Pairing of 11 active neutrons in the orbits above ⁹⁰Zr: quasi-spin bounds

Above a frozen core, the model keeps five levels (d5/2, s1/2, d3/2, g7/2, h11/2) at ε = 0, 1.2, 2, 2.2, 2.9 MeV, with room for 3, 1, 2, 4, 6 time-reversed pairs. Of the 11 neutrons, one in d5/2 stays unpaired (seniority 1), and its fixed energy 0 is left out. With p_j pairs in level j, and S₊ = Σ S_j₊ creating a pair in any state,
H = 2.4 p₂ + 4 p₃ + 4.4 p₄ + 5.8 p₅ − G S₊S₋, G = 0.3 MeV.
Bound the lowest energy E in this sector.

Bounds are rounded outwards (lower ones down, upper ones up), and the terms that go into them to the safe side. Gaps come from the printed numbers, unless stated otherwise.

Blocking leaves Ω = 2, 1, 2, 4, 6 places for 5 pairs. The levels are quasi-spins 1, 1/2, 1, 2, 3, with S_j₊S_j₋ = p_j(Ω_j − p_j + 1). The Fermi sea p = (2, 1, 2, 0, 0) gives E ≤ 10.4 − 0.3·(2·1 + 1·1 + 2·1) = 8.9. The total quasi-spin is ≤ 15/2, so its Casimir gives S₊S₋ ≤ 5·11 = 55 and E ≥ 10.4 − 0.3·55 = −6.1. The state φ that attains 55 fills each level to 1/3, and has energy (1/3)·62.8 − 16.5 ≤ 4.44.

Cauchy–Schwarz. With weights w = 0.18, 0.12, 0.15, 0.25, 0.3 of sum 1, S₊S₋ ≤ Σ S_j₊S_j₋/w_j, so H ≥ Σ f_j(p_j) with convex f_j:
f₁ = −(0.3/0.18) p(3 − p), increments −3.33, 0
f₂ = 2.4 p − (0.3/0.12) p(2 − p), increments −0.10
f₃ = 4 p − (0.3/0.15) p(3 − p), increments 0, 4.00
f₄ = 4.4 p − (0.3/0.25) p(5 − p), increments −0.40, 2.00, 4.40, 6.80
f₅ = 5.8 p − (0.3/0.3) p(7 − p), increments −0.20, 1.80, 3.80, 5.80, 7.80, 9.80
The 5 smallest increments end at 0 (next: 0) and give p = (2, 1, 0, 1, 1), so E ≥ −3.334 − 0.1 + 0 − 0.4 − 0.2 ≥ −4.04.

Schur complement. The state φ draws 5 of 15 places without replacement, so its energy variance is (5·10/14)·[317.04/15 − (62.8/15)²] ≤ 12.886. Orthogonal to φ the quasi-spin is ≤ 13/2, so S₊S₋ ≤ 4·10 and H ≥ 10.4 − 0.3·40 = −1.6. With φ's energy rounded down, the lower root of (4.433 − E)(−1.6 − E) = 12.886 gives E ≥ −3.28.

Two-level pieces. Write H as a sum of four pieces, each with one step of the spectrum and a share of G, so that E is at least the sum of their minima. With q pairs above level k, a piece is tridiagonal in q, for two quasi-spins that Perron–Frobenius makes maximal.
k | piece | quasi-spins | q | lowest ≥
1 | 2.4 q − 0.096 S₊S₋ | 1, 13/2 | 3 to 5 | 3.455
2 | 1.6 q − 0.096 S₊S₋ | 3/2, 6 | 2 to 5 | −0.023
3 | 0.4 q − 0.03 S₊S₋ | 5/2, 5 | 0 to 5 | −0.625
4 | 1.4 q − 0.078 S₊S₋ | 9/2, 3 | 0 to 5 | −2.697
Piece 1 has diagonal (3.84, 5.568, 7.68) and off-diagonal −0.096·(√80, √90). Shifted by −3.455, its pivots are 0.385, 0.198, 0.036 > 0.
Piece 2 has diagonal (0.8, 1.536, 2.656, 4.16) and off-diagonal −0.096·(√90, 12, √120). Shifted by 0.023, its pivots are 0.823, 0.551, 0.271, 0.11 > 0.
Piece 3 has diagonal (−0.15, −0.14, −0.01, 0.24, 0.61, 1.1) and off-diagonal −0.03·(√50, 12, √216, √224, √150). Shifted by 0.625, its pivots are 0.475, 0.390, 0.283, 0.178, 0.102, 0.40 > 0.
Summing all four, E ≥ 0.11.

Barta. No off-diagonal element of H is positive, so E is at least the least local energy Hψ/ψ of any ψ > 0. With the amplitude Π x_j^p_j on each placement of the 5 pairs, Hψ/ψ = Σ 2ε_j p_j − G[5 + (Σ p_j/x_j)(Σ (Ω_j − p_j) x_j)]. For x = 1, 0.643, 0.411, 0.367, 0.293, the five lowest of the 62 fillings p and the highest are
(0, 0, 0, 4, 1): 23.4 − 0.3·(5 + 14.313·4.93) ≥ 0.73
(2, 0, 0, 3, 0): 13.2 − 0.3·(5 + 10.175·3.59) ≥ 0.74
(0, 0, 0, 0, 5): 29 − 0.3·(5 + 17.065·5.226) ≥ 0.74
(2, 1, 0, 2, 0): 11.2 − 0.3·(5 + 9.005·3.314) ≥ 0.74
(2, 1, 2, 0, 0): 10.4 − 0.3·(5 + 8.422·3.226) ≥ 0.74
(1, 1, 0, 0, 3): 19.8 − 0.3·(5 + 12.795·4.169) ≥ 2.29
So E ≥ 0.73.

The projected BCS state (S₁₊ + 0.58 S₂₊ + 0.39 S₃₊ + 0.35 S₄₊ + 0.26 S₅₊)⁵|blocked⟩/5! has a squared norm of about 0.692, the t⁵ coefficient of (1 + t)² (1 + 0.3364 t) (1 + 0.1521 t)² (1 + 0.1225 t)⁴ (1 + 0.0676 t)⁶. It has ⟨p⟩ ≈ 1.59, 0.547, 0.671, 1.14, 1.05 and, from unrounded values, Σ 2ε_j⟨p_j⟩ ≤ 15.09539 and ⟨S₊S₋⟩ ≥ 45.71381, so E ≤ 15.09539 − 0.3·45.71381 ≤ 1.3813. Barta's least and greatest local energies Hψ/ψ for a converged ψ > 0 (62 components, 20 ms) give 1.3752 ≤ E ≤ 1.3753, with ⟨p⟩ ≈ 1.60, 0.554, 0.664, 1.15, 1.04. That upper bound is a gain of 7.5247 MeV on the sea, of which this projected state misses 0.080%.

The column G = 0.3 gives the gap from each lower bound above to 1.3753, as a share of that gain. The other two use their own gains, and retuned, unrounded bounds.
method | G = 0.075 | G = 0.3 | G = 1.2 | time
Casimir | 618% | 99% | 19% | <1 ms
Cauchy–Schwarz | 296% | 72% | 40% | 50 ms
Schur | 635% | 62% | 1.4% | <1 ms
two-level pieces | 163% | 17% | 0.75% | 50 ms
Barta | 60% | 8.6% | 0.39% | 30 ms